An infinite chain with unequal bonds of MgTe, with a cell of 11.3 bohr and model ions

The chain runs along x with period a = 11.3 bohr, and each cell holds Mg at (0, 0, 0) and Te at (0.4, 0, 0), given as (x/a, y, z) with y and z in bohr. The atoms are clamped model ions, with Z = 2, r_c = 1.3 for Mg, and Z = 6, r_c = 1 for Te. They repel as point charges, and attract an electron by −Z[erf(2r/r_c + 2) + erf(2r/r_c − 2)]/2r. Electrons, N = 8 per cell, move in all of three-dimensional space with kinetic energy p²/2 and repulsion 1/r (atomic units). Bound the ground-state energy per cell, e, in the limit of long periodic supercells. Then do the same for a second geometry (zigzag chain), with N = 8. That chain runs along x with period a = 8.5 bohr, and each cell holds Mg at (0, 1.3, 0) and Te at (1/2, −1.3, 0), given as (x/a, y, z) with y and z in bohr.

Bounds are rounded outwards (lower ones down, upper ones up). Gaps, percentages and bounds on energy differences come from the printed numbers.

From below. Replace the repulsion by erf(r/s)/r with s = 1.8, which is smaller and has a positive Fourier transform. Its energy then lies above its tangent at any reference charge (Onsager). Neutralize each ion by Gaussian clouds ∝ exp(−r²/w²), with the charges Mg 2 (w = 3.4); Te 6 (w = 1.8). The electrons become independent, and a cloud of charge q adds q erf(r/√(w² + s²))/r to its ion's potential, which makes it short-ranged:

r | 0.5 | 1 | 2 | 3 | 5
Mg | 0.42 | 0.060 | −0.40 | −0.18 | −0.026
Te | 1.7 | −0.47 | −0.79 | −0.19 | −0.0066

The constants per cell are −N/(s√π) = −2.508 for the electrons' self-energy, −6.954 for the clouds', and 0.394 from the leftover repulsions Σqq′ erfc(d/√(w² + w′² + s²))/d between sites at distance d. They come from these pairs, at unrounded d:

pair | d | number per cell | energy
Mg–Te | 4.520 | 1 | 0.351
Mg–Te | 6.780 | 1 | 0.042
others | – | – | 0.0007

Neumann walls can only lower the levels, so cut space at a centred tube of cross-section 11 × 11. Outside it the potential exceeds −0.019, so nothing there lies below the Fermi level, −0.139. Each screened ion's potential is negative from the walls on, so adding its mirror images lowers the potential inside and makes it periodic. Those bands are certified with 2786 cosine and plane waves, where a Schur complement for the others costs 0.0033, and on 14 k-points, where concavity in k costs 0.0016. With both allowances they sum to at least −1.913, and the occupied ones, with all but the farthest waves' part of that complement, are:

band | parity | near k = 0 | sampled range | electrons | energy
1 | even in y, even in z | −0.474 | −0.474 to −0.473 | 2 | −0.948
2 | even in y, even in z | −0.191 | −0.209 to −0.191 | 2 | −0.401
3 | odd in y, even in z | −0.142 | −0.142 to −0.139 | 2 | −0.281
4 | even in y, odd in z | −0.142 | −0.142 to −0.139 | 2 | −0.281
The energies total −1.911. Concavity, the farthest waves and rounding take off another 0.002.

From above. Take Bloch orbitals that vanish on the walls (2333 waves, periodic parts frozen around each of 5 k-points). Confining the electric field to the tube can only raise its energy (Thomson), which bounds the electrostatics by an Ewald sum over mirror images, whose cores only repel. The freezing damps exchange at separation r by no more than a factor 1 − (r/31)², and what lies beyond is negative and dropped.

trial state | kinetic | ions and Hartree ≤ | exchange ≤ | e ≤ | time
unpolarized | 2.884 | −9.853 | −2.028 | −8.99 | 1 s

The lower bound depends on the clouds as follows, each with its own s. The sums list the three constants in the order above, and gaps are relative to the trial state's exchange energy.

clouds | s | constants + bands | e ≥ | gap to −8.99, over 2.028 | time
points (w = 0) | 2.7 | −1.672 − 8.358 + 0.048 − 2.080 | −12.07 | 152% | 3 s
Mg 2 (w = 3.4); Te 6 (w = 1.8) | 1.8 | −2.508 − 6.954 + 0.394 − 1.913 | −10.99 | 99% | 3 s

At fixed clouds, s trades two losses, measured here in the best trial state: the dropped repulsion erfc(r/s)/r, mirror images included, and the energy of the density's fluctuations about its mean.

s | dropped repulsion | fluctuations | constants + bands | e ≥
0.81 | 0.177 | 3.70 | −5.572 − 8.066 + 0.302 − 0.415 | −13.76
1.3 | 0.452 | 1.78 | −3.472 − 7.559 + 0.339 − 0.845 | −11.54
1.8 | 0.842 | 1.00 | −2.508 − 6.954 + 0.394 − 1.913 | −10.99
2.2 | 1.21 | 0.681 | −2.052 − 6.464 + 0.451 − 3.070 | −11.14
2.7 | 1.70 | 0.450 | −1.672 − 5.883 + 0.536 − 4.607 | −11.63

The walls can also be moved in. The spreads are the electrons' uncertified rms y and z.

tube | potential outside ≥ | e ≥ (Neumann) | spread | e ≤ (Dirichlet) | spread
7 × 7 | −0.203 | −11.42 | 1.59, 1.59 | −8.41 | 1.29, 1.29
9 × 9 | −0.061 | −11.06 | 1.60, 1.60 | −8.89 | 1.44, 1.44
11 × 11 | −0.019 | −10.99 | 1.57, 1.57 | −8.99 | 1.52, 1.52

So −10.99 ≤ e ≤ −8.99, a gap of 0.250 per electron. Per cell it is 99% of the trial exchange energy and 22% of the upper bound's size. Narrowing the tube to 7 × 7 costs 0.43 below and 0.58 above. At s = 1.8 the two losses make up 42.1% and 50.0% of the gap, and the band sum's allowances 0.2%, which leaves 7.7% for the rest.

The second chain. With s = 1.8 and the clouds Mg 2 (w = 3.2); Te 6 (w = 1.8), the pair terms include 0.409 from 2 Mg–Te at 4.982 and 0.006 from 1 Mg–Mg at 8.500. In a tube of 14 × 11, the floor outside is −0.015 and the bands fill to −0.132:

band | parity | near k = 0 | sampled range | electrons | energy
1 | even in z | −0.476 | −0.476 to −0.469 | 2 | −0.945
2 | even in z | −0.168 | −0.229 to −0.168 | 2 | −0.403
3 | even in z | −0.165 | −0.165 to −0.150 | 2 | −0.315
4 | odd in z | −0.146 | −0.146 to −0.132 | 2 | −0.279
The energies total −1.942. Concavity, the farthest waves and rounding take off another 0.002.

trial state | kinetic | ions and Hartree ≤ | exchange ≤ | e ≤ | time
unpolarized | 2.823 | −9.867 | −2.004 | −9.04 | 2 s

clouds | s | constants + bands | e ≥ | gap to −9.04, over 2.004 | time
points (w = 0) | 2.7 | −1.672 − 8.358 + 0.044 − 2.106 | −12.10 | 153% | 5 s
Mg 2 (w = 3.2); Te 6 (w = 1.8) | 1.8 | −2.508 − 6.978 + 0.416 − 1.944 | −11.02 | 99% | 5 s

s | dropped repulsion | fluctuations | constants + bands | e ≥
0.81 | 0.172 | 3.72 | −5.572 − 8.094 + 0.298 − 0.379 | −13.75
1.3 | 0.440 | 1.79 | −3.472 − 7.585 + 0.344 − 0.818 | −11.54
1.8 | 0.824 | 1.01 | −2.508 − 6.978 + 0.416 − 1.944 | −11.02
2.2 | 1.19 | 0.692 | −2.052 − 6.485 + 0.490 − 3.126 | −11.18
2.7 | 1.68 | 0.459 | −1.672 − 5.902 + 0.604 − 4.699 | −11.67

tube | potential outside ≥ | e ≥ (Neumann) | spread | e ≤ (Dirichlet) | spread
10 × 7 | −0.20 | −11.29 | some at the floor | −8.70 | 1.81, 1.30
12 × 9 | −0.054 | −11.06 | 1.92, 1.57 | −8.98 | 1.89, 1.45
14 × 11 | −0.015 | −11.02 | 1.89, 1.55 | −9.04 | 1.92, 1.53

So −11.02 ≤ e ≤ −9.04, a gap of 0.248 per electron. Per formula unit, the second energy minus the first lies between −2.03 and 1.95, though the upper bounds alone differ by −0.05.